# Superexchange as a rigorous lower bound: two Cl–O σ bonds of dichlorine monoxide with its Cl1–O and O–Cl3 bonds stretched to 2.55 Å

Dichlorine monoxide (Cl₂O, SMILES ClOCl, with its heavy atoms numbered from the left), with its Cl1–O and O–Cl3 bonds stretched from 1.69 to 2.55 Å. We keep 4 electrons in 4 atom-centred combinations of RHF/6-31G orbitals, and freeze the other 38. They are 1 = p(Cl1→O), 2 = p(O→Cl1), 3 = p(O→Cl3), 4 = p(Cl3→O). Only the Coulomb integrals (pp|qq) and the larger exchange integrals (pq|pq) are kept, and the mean field of the others is included in h.

H = Σ h_pq E_pq + ½ Σ (pq|rs) (E_pq E_rs − δ_qr E_ps), where E_pq = a†_p↑ a_q↑ + a†_p↓ a_q↓. It is defined by these rounded integrals, in units of 5 millihartree, with h_pq = h_qp and (pq|rs) = (qp|rs) = (rs|pq). Any others are zero.
h11 = −234, h22 = −380, h33 = −380, h44 = −234, h12 = −12, h13 = 2, h14 = −1, h23 = −1, h24 = 2, h34 = −12
(11|11) = 106, (11|22) = 49, (11|33) = 45, (11|44) = 27, (22|22) = 157, (22|33) = 141, (22|44) = 45, (33|33) = 157, (33|44) = 49, (44|44) = 106
(23|23) = 8

Proved bounds are rounded outwards, and the gaps between them come from the printed numbers. Means, estimates and other approximate numbers below are rounded one at a time, so a list of them can miss its exact total in the last digit, and one that shows as zero may just be small. The bounds and gains that are used to compare choices come from unrounded coefficients, so a proof with rounded ones can differ from them. Choices that are combined are tuned again together, so their gains do not simply add.

The aim is to bound the lowest energy E of 4 electrons from below, starting from the limit of weak hopping. Write n_p = E_pp, T_pq = E_pq + E_qp and S_p for the spin in orbital p, with numbers in place of subscripts, as in T12.

## Charges, spins and hops

An exchange integral K = (pq|pq) contributes −2K S_p·S_q − ½ K n_p n_q, and also moves a pair between the occupations (n_p, n_q) = (2, 0) and (0, 2) with the amplitude K. Adding K to the energy of each of those two makes that pair hopping a square. Dropping these squares leaves
H ≥ D − 12 T12 + 2 T13 − T14 − T23 + 2 T24 − 12 T34 − 16 S2·S3,
where D depends only on the occupations. It is Σ h_pp n_p, plus (pp|pp) for each doubly occupied orbital, plus ((pp|qq) − ½ K) n_p n_q for each p < q, less K where they hold (2, 0) or (0, 2).

Writing the occupations of orbitals 1 to 4 in a row, D is lowest for 1111, where it is −876. If the hops t T_pq between two singly occupied orbitals lead to occupations that are higher by Δ and Δ′, second-order perturbation theory lowers their singlet by J ≈ 2t²/Δ + 2t²/Δ′. That is Anderson's superexchange, which is an estimate and not a bound.

| hop | t | rise in D | estimated J |
| --- | --- | --- | --- |
| T12 | −12 | 93 (to 2011), 72 (to 0211) | 7.10 |
| T13 | 2 | 97 (to 2101), 76 (to 0121) | 0.19 |
| T14 | −1 | 79 (to 2110), 79 (to 0112) | 0.05 |
| T23 | −1 | 12 (to 1201), 12 (to 1021) | 0.33 |
| T24 | 2 | 76 (to 1210), 97 (to 1012) | 0.19 |
| T34 | −12 | 72 (to 1120), 93 (to 1102) | 7.10 |

## A trial state

H is small enough to diagonalize numerically, so we use the ground state to choose the total spin and up to six ways to pair the spins. Start from a spin state Φ with the occupations 1111, creating the electrons in the order of their orbitals. A bracket [pq] means that the spins of p and q are ↑↓ − ↓↑. Then mix in the hops, with amplitudes that are tuned between 0 and twice the estimate −t/Δ, and rounded:
Φ = 2[12][34] + [13][24]
X = 0.13 E12 + 0.16 E21 − 0.02 E13 − 0.03 E31 + 0.03 E23 + 0.03 E32 − 0.03 E24 − 0.02 E42 + 0.16 E34 + 0.13 E43
ψ = (1 + X + X²/2) Φ
Summing exactly over its determinants gives, for the main couplings and hops,
⟨S1·S2⟩ ≈ −0.62, ⟨S2·S3⟩ ≈ 0.18, ⟨S3·S4⟩ ≈ −0.62
⟨T12⟩ ≈ 0.92, ⟨T34⟩ ≈ 0.92
The hops contribute −22.3657 to its energy and the rest of H −868.6847, both rounded up, so E ≤ −891.05.

## Completing the square on each hop

When orbitals p and q hold two electrons, T_pq connects only their singlet |s⟩ to |20⟩ and |02⟩, each with the amplitude √2. For any α, α′ > 0 take the vectors x = α|20⟩ + √2 t|s⟩ and y = α′|02⟩ + √2 t|s⟩. The nonnegative operator xx†/α + yy†/α′ is then that part of t T_pq, plus α|20⟩⟨20| + α′|02⟩⟨02| + J|s⟩⟨s|. When they hold one or three electrons, T_pq has the eigenvalues ±1, so t T_pq + |t| ≥ 0. Altogether,
t T_pq ≥ −F(n_p, n_q) − J |s⟩⟨s|, with J = 2t²/α + 2t²/α′,
where F(2, 0) = α, F(0, 2) = α′, F = |t| when n_p + n_q is odd, and F = 0 otherwise. On singly occupied orbitals |s⟩⟨s| = ¼ − S_p·S_q.

A larger α gives a smaller J, but it is taken from the energy of the ionic occupations, which mustn't sink below the rest. So α can be about Δ, less |t| for each other hop that the transfer leaves with an odd number of electrons, plus the spin energy that the transfer destroys. Occupations with two transfers limit the sum of two α, and at a fixed sum, Σ t²/α is least with each α in proportion to |t|. These values were tuned numerically, and each J is rounded up. To allow for rounding, the tuning for a proof keeps 1.5 millihartree to spare on all the occupations but those of Φ.

| hop | Σ of the sizes of the other hops at its ends | α | α′ | J |
| --- | --- | --- | --- | --- |
| T12 | 6 | 52 | 52 | 11.08 |
| T13 | 26 | 60 | 60 | 0.27 |
| T14 | 28 | 1.5 | 1.5 | 2.67 |
| T23 | 28 | 1.5 | 1.5 | 2.67 |
| T24 | 26 | 60 | 60 | 0.27 |
| T34 | 6 | 52 | 52 | 11.08 |

Now H is at least D − Σ F plus spin terms. These are −J/4 for each hop whose orbitals are both singly occupied, and the Heisenberg model
11.08 S1·S2 + 0.27 S1·S3 + 2.67 S1·S4 − 13.33 S2·S3 + 0.27 S2·S4 + 11.08 S3·S4

## Bounding the spins

Each S_p·S_q lies between −¾ and ¼, which gives about −22.36. But a spin can't satisfy all its couplings at once, so split the model into clusters and bound each whole. Three spins with the couplings a, b and c have their lowest doublet at −(a + b + c)/4 − ½ √(a² + b² + c² − ab − bc − ca), because adding (a + b + c)/4 leaves an operator whose square is constant on doublets. The formula for three spins also gives the lowest singlet of four spins, with a, b, c = J12 + J34, J13 + J24, J14 + J23 in terms of their couplings. Every level of four spins that isn't a singlet appears among the four states with one spin down.

- 11.08 S1·S2 + 0.27 S1·S3 + 2.67 S1·S4 − 13.33 S2·S3 + 0.27 S2·S4 + 11.08 S3·S4 has a, b, c = 22.16, 0.54, −10.66, so the lowest singlet is near −17.46, the lowest state with one spin down near −8.34 and the state with all spins up near 3.01. It is at least −17.46.

With −J/4 for each hop between lone spins, summed and rounded down, the spin terms in 1111 are at least −17.46 − 7.01 = −24.47.

## Checking the occupations

An empty or doubly occupied orbital has no spin, so it drops out of its clusters, and what is left of each is bounded in the same way, rounding down. What remains is a classical problem: to find the lowest total among the 19 ways to occupy the orbitals. The closest contenders are these.

| occupations | D − D(1111) | Σ F | spin terms, at least | total |
| --- | --- | --- | --- | --- |
| 1111 | 0 | 0 | −24.47 | −24.47 |
| 1201 and one more with the same numbers | 12 | 29.5 | −2.68 | −20.18 |
| 2020 and one more with the same numbers | 83 | 107 | 0 | −24 |
| 2200 and one more with the same numbers | 99 | 123 | 0 | −24 |

The other 12 have totals of at least −10.28. Hence E ≥ −876 − 24.47 = −900.47.

The lower bound is at most 9.42 below the upper bound. Evaluating each nonnegative part in ψ shows where that slack lies.

| part | slack |
| --- | --- |
| the squares for T12 | 1.72 |
| the squares for T34 | 1.72 |
| the squares for the weaker hops | 1.24 |
| the squares for pair hopping | 0.02 |
| the bounds on the spin terms | 0.49 |
| occupations whose total isn't the lowest | 4.24 |
| rounding of the total and of the rows above | −0.01 |

## Letting α depend on the other orbitals

A transfer can cost much less once other electrons have moved, and a single α has to respect the cheapest case. The least rise in D for each of the main hops between lone spins, first from 1111 and then from any occupations with one electron at each of its ends, is: T12, 72 and −10; T13, 76 and 2; T14, 79 and 71; T23, 12 and 4; T24, 76 and 2; T34, 72 and −10.

The other orbitals' occupations commute with T_pq, so its squares may depend on them. When they differ from those in 1111, use other values β and β′ in place of α and α′. The singlet then costs 2t²/β + 2t²/β′, and any excess over J, rounded up, becomes F(1, 1).

With everything optimized again and nothing rounded, the bound would be about −900.38 without any β. From there, using β for one hop would gain (computed, not proved): T12, 6.51; T13, 0.05; T14, 0.39; T23, 0.42; T24, 0.05; T34, 6.51. Doing it for all of these would gain 7.28. A hop can help with others though not alone, so start from all of them, and leave out each in turn, smallest gain first, if nine tenths of that total remains. Do it for T12 and T34.

| hop | α | α′ | J | β, β′ and F(1, 1) |
| --- | --- | --- | --- | --- |
| T12 | 90 | 69 | 7.38 | 44, 44, 5.72 |
| T13 | 52 | 52 | 0.31 | none |
| T14 | 11 | 11 | 0.37 | none |
| T23 | 0.65 | 0.65 | 6.16 | none |
| T24 | 52 | 52 | 0.31 | none |
| T34 | 69 | 90 | 7.38 | 44, 44, 5.72 |

The clusters become
- 7.38 S1·S2 + 0.31 S1·S3 + 0.37 S1·S4 − 9.84 S2·S3 + 0.31 S2·S4 + 7.38 S3·S4 has a, b, c = 14.76, 0.62, −9.47, so the lowest singlet is near −12.02, the lowest state with one spin down near −6.21 and the state with all spins up near 1.48. It is at least −12.02.

With −J/4 for each hop between lone spins, summed and rounded down, the spin terms in 1111 are at least −12.02 − 5.48 = −17.5.

| occupations | D − D(1111) | Σ F | spin terms, at least | total |
| --- | --- | --- | --- | --- |
| 1111 | 0 | 0 | −17.5 | −17.5 |
| 1201 and one more with the same numbers | 12 | 28.65 | −0.38 | −17.03 |
| 1120 and one more with the same numbers | 72 | 80.72 | −7.39 | −16.11 |
| 2020 and one more with the same numbers | 83 | 99.65 | 0 | −16.65 |
| 2011 and one more with the same numbers | 93 | 101.72 | −7.39 | −16.11 |
| 2200 and one more with the same numbers | 99 | 115.65 | 0 | −16.65 |

The other 8 have totals of at least −2.32. Hence E ≥ −876 − 17.5 = −893.5.

The lower bound is at most 2.45 below the upper bound. Evaluating each nonnegative part in ψ shows where that slack lies.

| part | slack |
| --- | --- |
| the squares for T12 | 0.31 |
| the squares for T34 | 0.31 |
| the squares for the weaker hops | 1.29 |
| the squares for pair hopping | 0.02 |
| the bounds on the spin terms | 0.18 |
| occupations whose total isn't the lowest | 0.35 |
| rounding of the total and of the rows above | −0.01 |

## Result

So −893.50 ≤ E ≤ −891.05 is proved for this Hamiltonian. The window is 2.45 wide (about 12 millihartree). Diagonalizing in floating point gives E ≈ −891.22, which isn't part of the proof.

# The same method for 4 electrons in 6 orbitals of CaN⁺ at 3.30 Å

CaN⁺, with its nuclei 3.30 Å apart along z. We keep 4 electrons in 6 atom-centred combinations of ROHF/def2-TZVP orbitals of the triplet, and freeze the other 22. They are 1 = s(Ca), 2 = p(N→Ca), 3 = px(N), 4 = py(N), 5 = px(Ca), 6 = py(Ca). Only the Coulomb integrals (pp|qq) and the larger exchange integrals (pq|pq) are kept, and the mean field of the others is included in h.

H = Σ h_pq E_pq + ½ Σ (pq|rs) (E_pq E_rs − δ_qr E_ps), where E_pq = a†_p↑ a_q↑ + a†_p↓ a_q↓. It is defined by these rounded integrals, in units of 10 millihartree, with h_pq = h_qp and (pq|rs) = (qp|rs) = (rs|pq). Any others are zero.
h11 = −101, h22 = −209, h33 = −210, h44 = −210, h55 = −72, h66 = −72, h12 = −6, h35 = −2, h46 = −2
(11|11) = 25, (11|22) = 22, (11|33) = 20, (11|44) = 20, (11|55) = 20, (11|66) = 20, (22|22) = 66, (22|33) = 60, (22|44) = 60, (22|55) = 15, (22|66) = 15, (33|33) = 69, (33|44) = 62, (33|55) = 14, (33|66) = 14, (44|44) = 69, (44|55) = 14, (44|66) = 14, (55|55) = 20, (55|66) = 18, (66|66) = 20
(15|15) = 4, (16|16) = 4, (23|23) = 4, (24|24) = 4, (34|34) = 3

The aim is to bound the lowest energy E of 4 electrons from below, starting from the limit of weak hopping.

## Charges, spins and hops

An exchange integral K = (pq|pq) contributes −2K S_p·S_q − ½ K n_p n_q, and also moves a pair between the occupations (n_p, n_q) = (2, 0) and (0, 2) with the amplitude K. Adding K to the energy of each of those two makes that pair hopping a square. Dropping these squares leaves
H ≥ D − 6 T12 − 2 T35 − 2 T46 − 8 S1·S5 − 8 S1·S6 − 8 S2·S3 − 8 S2·S4 − 6 S3·S4,
where D depends only on the occupations. It is Σ h_pp n_p, plus (pp|pp) for each doubly occupied orbital, plus ((pp|qq) − ½ K) n_p n_q for each p < q, less K where they hold (2, 0) or (0, 2).

Writing the occupations of orbitals 1 to 6 in a row, D is lowest for 111100, where it is −491.5.

| hop | t | rise in D | estimated J |
| --- | --- | --- | --- |
| T12 | −6 | 27 (to 201100), 12 (to 021100) | 8.67 |
| T35 | −2 | 46.5 (to 110110) | none |
| T46 | −2 | 46.5 (to 111001) | none |

## A trial state

H is small enough to diagonalize numerically, so we use the ground state to choose the total spin and up to six ways to pair the spins. Start from a spin state Φ with the occupations 111100, creating the electrons in the order of their orbitals. A bracket [pq] means that the spins of p and q are ↑↓ − ↓↑, and any other lone spin is up. Then mix in the hops, with amplitudes that are tuned between 0 and twice the estimate −t/Δ, and rounded:
Φ = 5[12] + 3[13] + 3[14]
X = 0.15 E12 + 0.33 E21 + 0.05 E53 + 0.05 E64
ψ = (1 + X + X²/2) Φ
Summing exactly over its determinants gives, for the main couplings and hops,
⟨S1·S2⟩ ≈ −0.48, ⟨S2·S3⟩ ≈ 0.19, ⟨S2·S4⟩ ≈ 0.19, ⟨S3·S4⟩ ≈ 0.25
⟨T12⟩ ≈ 1.20, ⟨T35⟩ ≈ 0.09, ⟨T46⟩ ≈ 0.09
The hops contribute −7.60 to its energy and the rest of H −493.52, both rounded up, so E ≤ −501.12.

## Completing the square on each hop

These values were tuned numerically, and each J is rounded up.

| hop | Σ of the sizes of the other hops at its ends | α | α′ | J |
| --- | --- | --- | --- | --- |
| T12 | 0 | 35 | 17 | 6.3 |
| T35 | 0 | 2.8 | 2.8 | 5.72 |
| T46 | 0 | 2.8 | 2.8 | 5.72 |

A hop that has an odd number of electrons in 111100 itself would lose a whole |t| there. But its two values of F need only have a product of at least t², so move most of the cost to the other side:
T35: F(0, 1) = 6.7 and F(1, 0) = 0.6
T46: F(0, 1) = 6.7 and F(1, 0) = 0.6

Now H is at least D − Σ F plus spin terms. These are −J/4 for each hop whose orbitals are both singly occupied, and the Heisenberg model
6.3 S1·S2 − 8 S1·S5 − 8 S1·S6 − 8 S2·S3 − 8 S2·S4 − 6 S3·S4 + 5.72 S3·S5 + 5.72 S4·S6

## Bounding the spins

In 111100 only orbitals 1, 2, 3 and 4 have spins, so concentrate on the couplings among those, and bound each of the others by itself. Each S_p·S_q lies between −¾ and ¼, which gives about −10.23. But a spin can't satisfy all its couplings at once, so split the model into clusters and bound each whole.

- 6.3 S1·S2 − 8 S2·S3 − 8 S2·S4 − 6 S3·S4 has a, b, c = 0.3, −8, −8, so the lowest singlet is near −0.23, the lowest state with one spin down near −8.72 and the state with all spins up near −3.93. It is at least −8.73.

With −J/4 for each hop between lone spins, summed and rounded down, the spin terms in 111100 are at least −8.73 − 1.58 = −10.31.

## Checking the occupations

What remains is a classical problem: to find the lowest total among the 90 ways to occupy the orbitals. The closest contenders are these.

| occupations | D − D(111100) | Σ F | spin terms, at least | total |
| --- | --- | --- | --- | --- |
| 111100 | 0 | 1.2 | −10.31 | −11.51 |
| 011110 and one more with the same numbers | 10 | 6.6 | −11.22 | −7.82 |
| 021100 | 12 | 18.2 | −1.5 | −7.7 |
| 021010 and one more with the same numbers | 13.5 | 17 | −5.72 | −9.22 |
| 021001 and one more with the same numbers | 13.5 | 24.3 | 0 | −10.8 |
| 201100 | 27 | 36.2 | −1.5 | −10.7 |
| 202000 and one more with the same numbers | 28.5 | 37.8 | 0 | −9.3 |

The other 79 have totals of at least −6.3. Hence E ≥ −491.5 − 11.51 = −503.01.

The lower bound is at most 1.89 below the upper bound.

| part | slack |
| --- | --- |
| the squares for T12 | 0.13 |
| the squares for T35 | 0.43 |
| the squares for T46 | 0.43 |
| the squares for pair hopping | 0.21 |
| the bounds on the spin terms | 0.04 |
| occupations whose total isn't the lowest | 0.66 |
| rounding of the total and of the rows above | −0.01 |

## Letting α depend on the other orbitals

The least rise in D for each of the main hops between lone spins, first from 111100 and then from any occupations with one electron at each of its ends, is: T12, 12 and −82.

The other orbitals' occupations commute with T_pq, so its squares may depend on them. When they differ from those in 111100, use other values β and β′ in place of α and α′.

With everything optimized again and nothing rounded, the bound would be about −502.85 without any β. From there, using β for one hop would gain (computed, not proved): T12, 1.17. Do it for T12.

| hop | α | α′ | J | β, β′ and F(1, 1) |
| --- | --- | --- | --- | --- |
| T12 | 35 | 20 | 5.66 | 37, 5.7, 8.92 |
| T35 | 1 | 17 | 8.48 | none |
| T46 | 1 | 17 | 8.48 | none |

T35: F(0, 1) = 17 and F(1, 0) = 0.24
T46: F(0, 1) = 17 and F(1, 0) = 0.24

The clusters become
- 5.66 S1·S2 − 8 S2·S3 − 8 S2·S4 − 6 S3·S4 has a, b, c = −0.34, −8, −8, so the lowest singlet is near 0.25, the lowest state with one spin down near −8.35 and the state with all spins up near −4.09. It is at least −8.36.

With −J/4 for each hop between lone spins, summed and rounded down, the spin terms in 111100 are at least −8.36 − 1.42 = −9.78.

| occupations | D − D(111100) | Σ F | spin terms, at least | total |
| --- | --- | --- | --- | --- |
| 111100 | 0 | 0.48 | −9.78 | −10.26 |
| 112000 and one more with the same numbers | 5.5 | 9.92 | −5.67 | −10.09 |
| 011110 and one more with the same numbers | 10 | 6.24 | −13.98 | −10.22 |
| 021100 | 12 | 20.48 | −1.5 | −9.98 |
| 021001 and one more with the same numbers | 13.5 | 22.94 | 0 | −9.44 |
| 012001 and one more with the same numbers | 15.5 | 24 | 0 | −8.5 |
| 201100 | 27 | 35.48 | −1.5 | −9.98 |
| 202000 and one more with the same numbers | 28.5 | 38 | 0 | −9.5 |

The other 77 have totals of at least −1.74. Hence E ≥ −491.5 − 10.26 = −501.76.

The lower bound is at most 0.64 below the upper bound.

| part | slack |
| --- | --- |
| the squares for T12 | 0.08 |
| the squares for T35 | 0.09 |
| the squares for T46 | 0.09 |
| the squares for pair hopping | 0.21 |
| the bounds on the spin terms | 0.03 |
| occupations whose total isn't the lowest | 0.13 |
| rounding of the total and of the rows above | 0.01 |

## Result

So −501.76 ≤ E ≤ −501.12 is proved for this Hamiltonian. The window is 0.64 wide (about 6.4 millihartree). Diagonalizing in floating point gives E ≈ −501.17, which isn't part of the proof.

# The same method for two C–C π bonds and one lone pair of the molecule C=C(C)C(=C)S with its H7–C1–C2–C3 dihedral at 85°

The molecule C₅H₈S (SMILES C=C(C)C(=C)S, with its heavy atoms numbered from the left), turned about its C1–C2 bond so that the dihedral H7–C1–C2–C3 is 85° (from 0°). Bond lengths in Å: C1–C2, C4–C5 1.33. We keep 6 electrons in 5 atom-centred combinations of RHF/6-31G orbitals, and freeze the other 48. They are 1 = p(C1), 2 = p(C2), 3 = p(C4), 4 = p(C5), 5 = p(S). Only the Coulomb integrals (pp|qq) are kept, and the mean field of the others is included in h.

H = Σ h_pq E_pq + ½ Σ (pq|rs) (E_pq E_rs − δ_qr E_ps), where E_pq = a†_p↑ a_q↑ + a†_p↓ a_q↓. It is defined by these rounded integrals, in millihartree, with h_pq = h_qp and (pq|rs) = (qp|rs) = (rs|pq). Any others are zero.
h11 = −1404, h22 = −1537, h33 = −1775, h44 = −1427, h55 = −1632, h12 = −121, h13 = 8, h14 = 15, h15 = −5, h23 = −141, h24 = 12, h25 = 6, h34 = −149, h35 = −88, h45 = 7
(11|11) = 587, (11|22) = 329, (11|33) = 207, (11|44) = 142, (11|55) = 175, (22|22) = 639, (22|33) = 319, (22|44) = 201, (22|55) = 181, (33|33) = 644, (33|44) = 331, (33|55) = 261, (44|44) = 597, (44|55) = 181, (55|55) = 474

The aim is to bound the lowest energy E of 6 electrons from below, starting from the limit of weak hopping.

## Charges, spins and hops

H = D − 121 T12 + 8 T13 + 15 T14 − 5 T15 − 141 T23 + 12 T24 + 6 T25 − 149 T34 − 88 T35 + 7 T45,
where D depends only on the occupations. It is Σ h_pp n_p, plus (pp|pp) for each doubly occupied orbital, plus (pp|qq) n_p n_q for each p < q.

Writing the occupations of orbitals 1 to 5 in a row, D is lowest for 11112, where it is −5808.

| hop | t | rise in D | estimated J |
| --- | --- | --- | --- |
| T12 | −121 | 208 (to 20112), 360 (to 02112) | 222.1 |
| T13 | 8 | 400 (to 21012), 417 (to 01212) | 0.6 |
| T14 | 15 | 460 (to 21102), 440 (to 01122) | 2.0 |
| T15 | −5 | 396 (to 21111) | none |
| T23 | −141 | 390 (to 12012), 255 (to 10212) | 257.9 |
| T24 | 12 | 503 (to 12102), 331 (to 10122) | 1.4 |
| T25 | 6 | 492 (to 12111) | none |
| T34 | −149 | 308 (to 11202), 271 (to 11022) | 308.0 |
| T35 | −88 | 347 (to 11211) | none |
| T45 | 7 | 385 (to 11121) | none |

## A trial state

H is small enough to diagonalize numerically, so we use the ground state to choose the total spin and up to six ways to pair the spins. Start from a spin state Φ with the occupations 11112, creating the electrons in the order of their orbitals. A bracket [pq] means that the spins of p and q are ↑↓ − ↓↑. Then mix in the hops, with amplitudes that are tuned between 0 and twice the estimate −t/Δ, and rounded:
Φ = 5[12][34] − [13][24]
X = 0.39 E12 + 0.27 E21 − 0.04 E13 − 0.07 E14 − 0.07 E41 + 0.28 E23 + 0.35 E32 − 0.07 E42 − 0.02 E25 + 0.35 E34 + 0.39 E43 + 0.24 E35 − 0.04 E45
ψ = (1 + X + X²/2) Φ
Summing exactly over its determinants gives, for the main couplings and hops,
⟨S1·S2⟩ ≈ −0.53, ⟨S2·S3⟩ ≈ −0.11, ⟨S3·S4⟩ ≈ −0.50
⟨T12⟩ ≈ 1.42, ⟨T23⟩ ≈ 0.64, ⟨T34⟩ ≈ 1.50, ⟨T35⟩ ≈ 0.34
The hops contribute −524.58 to its energy and the rest of H −5668.05, both rounded up, so E ≤ −6192.6.

## Completing the square on each hop

These values were tuned numerically, and each J is rounded up.

| hop | Σ of the sizes of the other hops at its ends | α | α′ | J |
| --- | --- | --- | --- | --- |
| T12 | 187 | 277 | 329 | 194.8 |
| T13 | 519 | 274 | 210 | 1.1 |
| T14 | 302 | 36 | 34 | 25.8 |
| T15 | 245 | 49 | 2.6 | 20.3 |
| T23 | 384 | 328 | 276 | 265.3 |
| T24 | 439 | 309 | 92 | 4.1 |
| T25 | 374 | 272 | 3.3 | 22.1 |
| T34 | 271 | 426 | 401 | 215 |
| T35 | 316 | 878 | 47 | 347.2 |
| T45 | 275 | 133 | 7.6 | 13.7 |

A hop that has an odd number of electrons in 11112 itself would lose a whole |t| there. But its two values of F need only have a product of at least t², so move most of the cost to the other side:
T15: F(2, 1) = 14 and F(1, 2) = 1.8
T25: F(2, 1) = 182 and F(1, 2) = 0.2
T35: F(2, 1) = 249 and F(1, 2) = 31.2
T45: F(2, 1) = 38 and F(1, 2) = 1.3

Now H is at least D − Σ F plus spin terms. These are −J/4 for each hop whose orbitals are both singly occupied, and the Heisenberg model
194.8 S1·S2 + 1.1 S1·S3 + 25.8 S1·S4 + 20.3 S1·S5 + 265.3 S2·S3 + 4.1 S2·S4 + 22.1 S2·S5 + 215 S3·S4 + 347.2 S3·S5 + 13.7 S4·S5

## Bounding the spins

In 11112 only orbitals 1, 2, 3 and 4 have spins, so concentrate on the couplings among those, and bound each of the others by itself. Each S_p·S_q lies between −¾ and ¼, which gives about −529.6. But a spin can't satisfy all its couplings at once, so split the model into clusters and bound each whole.

- 194.8 S1·S2 + 1.1 S1·S3 + 25.8 S1·S4 + 265.3 S2·S3 + 4.1 S2·S4 + 215 S3·S4 has a, b, c = 409.8, 5.2, 291.1, so the lowest singlet is near −356.6, the lowest state with one spin down near −229.9 and the state with all spins up near 176.5. It is at least −356.7.

With −J/4 for each hop between lone spins, summed and rounded down, the spin terms in 11112 are at least −356.7 − 176.6 = −533.3.

## Checking the occupations

What remains is a classical problem: to find the lowest total among the 45 ways to occupy the orbitals. The closest contenders are these.

| occupations | D − D(11112) | Σ F | spin terms, at least | total |
| --- | --- | --- | --- | --- |
| 11112 | 0 | 34.5 | −533.3 | −567.8 |
| 11022 | 271 | 626 | −194.8 | −549.8 |
| 11121 | 385 | 214 | −738.8 | −567.8 |
| 20211 | 449 | 998 | −13.8 | −562.8 |
| 20202 | 463 | 1025.9 | 0 | −562.9 |
| 12111 | 492 | 456 | −603.7 | −567.7 |
| 20022 | 532 | 1094.3 | 0 | −562.3 |
| 02022 | 578 | 1141.6 | 0 | −563.6 |
| 02202 | 721 | 1284.2 | 0 | −563.2 |
| 20220 | 1144 | 1705 | 0 | −561 |

The other 35 have totals of at least −532.2. Hence E ≥ −5808 − 567.8 = −6375.8.

The lower bound is at most 183.2 below the upper bound.

| part | slack |
| --- | --- |
| the squares for T12 | 29.3 |
| the squares for T23 | 44.4 |
| the squares for T34 | 17.3 |
| the squares for T35 | 7.2 |
| the squares for the weaker hops | 35.7 |
| the bounds on the spin terms | 8.8 |
| occupations whose total isn't the lowest | 40.5 |

## Letting α depend on the other orbitals

The least rise in D for each of the main hops between lone spins, first from 11112 and then from any occupations with one electron at each of its ends, is: T12, 208 and 49; T13, 400 and 201; T14, 440 and 188; T23, 255 and 3; T24, 331 and 132; T34, 271 and 218.

The other orbitals' occupations commute with T_pq, so its squares may depend on them. When they differ from those in 11112, use other values β and β′ in place of α and α′.

With everything optimized again and nothing rounded, the bound would be about −6373.9 without any β. From there, using β for one hop would gain (computed, not proved): T12, 29.6; T13, 0.0; T14, 16.2; T23, 56.1; T24, 0.1; T34, 25.5. Doing it for all of these would gain 61.7. A hop can help with others though not alone, so start from all of them, and leave out each in turn, smallest gain first, if nine tenths of that total remains. Do it for T23.

| hop | α | α′ | J | β, β′ and F(1, 1) |
| --- | --- | --- | --- | --- |
| T12 | 275 | 410 | 177.9 | none |
| T13 | 263 | 166 | 1.3 | none |
| T14 | 39 | 33 | 25.2 | none |
| T15 | 50 | 6.5 | 8.7 | none |
| T23 | 492 | 438 | 171.6 | 211, 189, 227.3 |
| T24 | 184 | 71 | 5.7 | none |
| T25 | 372 | 6.2 | 11.9 | none |
| T34 | 453 | 336 | 230.2 | none |
| T35 | 1000 | 88 | 191.5 | none |
| T45 | 66 | 8.2 | 13.5 | none |

T15: F(2, 1) = 14 and F(1, 2) = 1.8
T25: F(2, 1) = 266 and F(1, 2) = 0.2
T35: F(2, 1) = 283 and F(1, 2) = 27.4
T45: F(2, 1) = 18 and F(1, 2) = 2.8

The clusters become
- 177.9 S1·S2 + 1.3 S1·S3 + 25.2 S1·S4 + 171.6 S2·S3 + 5.7 S2·S4 + 230.2 S3·S4 has a, b, c = 408.1, 7, 196.8, so the lowest singlet is near −326.7, the lowest state with one spin down near −178.1 and the state with all spins up near 153.0. It is at least −326.8.

With −J/4 for each hop between lone spins, summed and rounded down, the spin terms in 11112 are at least −326.8 − 153 = −479.8.

| occupations | D − D(11112) | Σ F | spin terms, at least | total |
| --- | --- | --- | --- | --- |
| 11112 | 0 | 32.2 | −479.8 | −512 |
| 20112 | 208 | 487.4 | −230.3 | −509.7 |
| 10212 | 255 | 738.8 | −25.2 | −509 |
| 11022 | 271 | 602 | −178 | −509 |
| 11202 | 308 | 639.2 | −178 | −509.2 |
| 11121 | 385 | 421.3 | −474.6 | −510.9 |
| 12012 | 390 | 874.6 | −25.2 | −509.8 |
| 21111 | 396 | 385.3 | −521.8 | −511.1 |
| 12201 | 838 | 1337 | −8.8 | −507.8 |
| 12210 | 1190 | 1674 | −25.2 | −509.2 |

The other 35 have totals of at least −507.6. Hence E ≥ −5808 − 512 = −6320.

The lower bound is at most 127.4 below the upper bound.

| part | slack |
| --- | --- |
| the squares for T12 | 21.6 |
| the squares for T23 | 26.1 |
| the squares for T34 | 23.1 |
| the squares for T35 | 9.1 |
| the squares for the weaker hops | 34.2 |
| the bounds on the spin terms | 1.6 |
| occupations whose total isn't the lowest | 11.6 |
| rounding of the total and of the rows above | 0.1 |

## Result

So −6320.0 ≤ E ≤ −6192.6 is proved for this Hamiltonian. The window is 127.4 millihartree wide. Diagonalizing in floating point gives E ≈ −6215.0, which isn't part of the proof.